Sharing the field among bonds: the XYZ model in a field on an infinite chain with bonds up to third neighbours

Each site has a spin ½ with Pauli matrices X, Y, Z, and a string is a product of these. H is the sum of h over all shifts of the site numbers. Enclose the ground-state energy per site, e₀, for
  (a) h = −10X₁X₂ − 2Y₁Y₂ − Z₁Z₂ − 7X₁X₃ + Y₁Y₃ + 2Z₁Z₃ − 19X₁X₄ − 3Y₁Y₄ − Z₁Z₄ − 24Z₁
  (b) h = −5X₁X₂ − Y₁Y₂ − 3X₁X₃ − Y₁Y₃ − 2X₁X₄ − Y₁Y₄ − Z₁Z₄ − 8Z₁
  (c) h = −4X₁X₂ − Y₁Y₂ − 4X₁X₃ − Y₁Y₃ − 8X₁X₄ − 2Y₁Y₄ − 16Z₁
  (d) h = −4X₁X₂ − Y₁Y₂ − 5X₁X₃ − 2Y₁Y₃ − Z₁Z₃ − 5X₁X₄ − 2Y₁Y₄ − Z₁Z₄ − 12Z₁

Bounds are rounded outwards (lower ones down, upper ones up). Percentages come from the rounded numbers as printed.

(a) Giving each term its own lowest eigenvalue, e₀ ≥ −70. On one bond, ZZ = q = ±1 is conserved, so YY = −qXX and the second Z is q times the first. That leaves two anticommuting strings, so xXX + yYY + zZZ with fields −b and −b′ has the lowest level qz − √((x − qy)² + (b + qb′)²), listed below for q = 1 and then −1. Each site's field may be divided among its bonds so as to raise the total. Split h, up to shifts, into the left sides of
  −10X₁X₂ − 2Y₁Y₂ − Z₁Z₂ − 3Z₁ − 3Z₂ ≥ min(−1 − √(8² + 6²), 1 − √(12² + 0²)) = −11
  −7X₁X₃ + Y₁Y₃ + 2Z₁Z₃ − 3Z₁ − 3Z₃ ≥ min(2 − √(8² + 6²), −2 − √(6² + 0²)) = −8
  −19X₁X₄ − 3Y₁Y₄ − Z₁Z₄ − 6Z₁ − 6Z₄ ≥ min(−1 − √(16² + 12²), 1 − √(22² + 0²)) = −21
So e₀ ≥ −40.

Both values of q tie on every bond, as these fields are tuned to make a product state exact. With ⟨Z⟩ = 1/3 and ⟨X⟩ = 2√2/3 on every site, ⟨h⟩ = −36·(8/9) − 24·(1/3) = −40. The bounds meet, so e₀ = −40.

(b) Term by term, e₀ ≥ −22. Split h, up to shifts, into the left sides of
  −5X₁X₂ − Y₁Y₂ − (5/2)Z₁ − 2Z₂ ≥ min(−√(4² + (9/2)²), −√(6² + (1/2)²)) = −√145/2
  −3X₁X₃ − Y₁Y₃ − 2Z₁ − (3/2)Z₃ ≥ min(−√(2² + (7/2)²), −√(4² + (1/2)²)) = −√65/2
  −2X₁X₄ − Y₁Y₄ − Z₁Z₄ ≥ min(−1 − √(1² + 0²), 1 − √(3² + 0²)) = −2
So e₀ ≥ −2 − √65/2 − √145/2 ≥ −12.0520.

For an upper bound, take the state (unnormalized, with Z = 1 on ↑), repeated every two sites:
  5|↑↑⟩ + 3|↑↓⟩ + 3|↓↑⟩ + 2|↓↓⟩ on sites 1 and 2, with ⟨X₁⟩ = ⟨X₂⟩ = 42/47, ⟨Y₁⟩ = ⟨Y₂⟩ = 0, ⟨Z₁⟩ = ⟨Z₂⟩ = 21/47, ⟨X₁X₂⟩ = 38/47, ⟨Y₁Y₂⟩ = −2/47
A term's mean is the product of its parts' means in the blocks. The terms of h and of its shift by 1 give e₀ ≤ [−5·(38/47) + 2/47 − 3·(42/47)·(42/47) − 2·(42/47)·(42/47) − (21/47)·(21/47) − 8·(21/47) − 5·(42/47)·(42/47) − 3·(42/47)·(42/47) − 2·(42/47)·(42/47) − (21/47)·(21/47) − 8·(21/47)]/2 ≤ −11.7632.

Hence −12.0520 ≤ e₀ ≤ −11.7632, a gap of 2.5% of the trial energy's depth below the spectrum's mean (at 0). A ring of 12 sites gives −11.781 (uncertified).

(c) Term by term, e₀ ≥ −36. Split h, up to shifts, into the left sides of
  −4X₁X₂ − Y₁Y₂ − 2Z₁ − 2Z₂ ≥ min(−√(3² + 4²), −√(5² + 0²)) = −5
  −4X₁X₃ − Y₁Y₃ − 2Z₁ − 2Z₃ ≥ −5
  −8X₁X₄ − 2Y₁Y₄ − 4Z₁ − 4Z₄ ≥ min(−√(6² + 8²), −√(10² + 0²)) = −10
So e₀ ≥ −20.

With ⟨Z⟩ = 1/2 and ⟨X⟩ = √3/2 on every site, ⟨h⟩ = −16·(3/4) − 16·(1/2) = −20. The bounds meet, so e₀ = −20.

(d) Term by term, e₀ ≥ −33. Split h, up to shifts, into the left sides of
  −4X₁X₂ − Y₁Y₂ − 2Z₁ − 2Z₂ ≥ −5
  −5X₁X₃ − 2Y₁Y₃ − Z₁Z₃ − 2Z₁ − 2Z₃ ≥ min(−1 − √(3² + 4²), 1 − √(7² + 0²)) = −6
  −5X₁X₄ − 2Y₁Y₄ − Z₁Z₄ − 2Z₁ − 2Z₄ ≥ −6
So e₀ ≥ −17.

With ⟨Z⟩ = 1/2 and ⟨X⟩ = √3/2 on every site, ⟨h⟩ = −14·(3/4) − 2·(1/4) − 12·(1/2) = −17. The bounds meet, so e₀ = −17.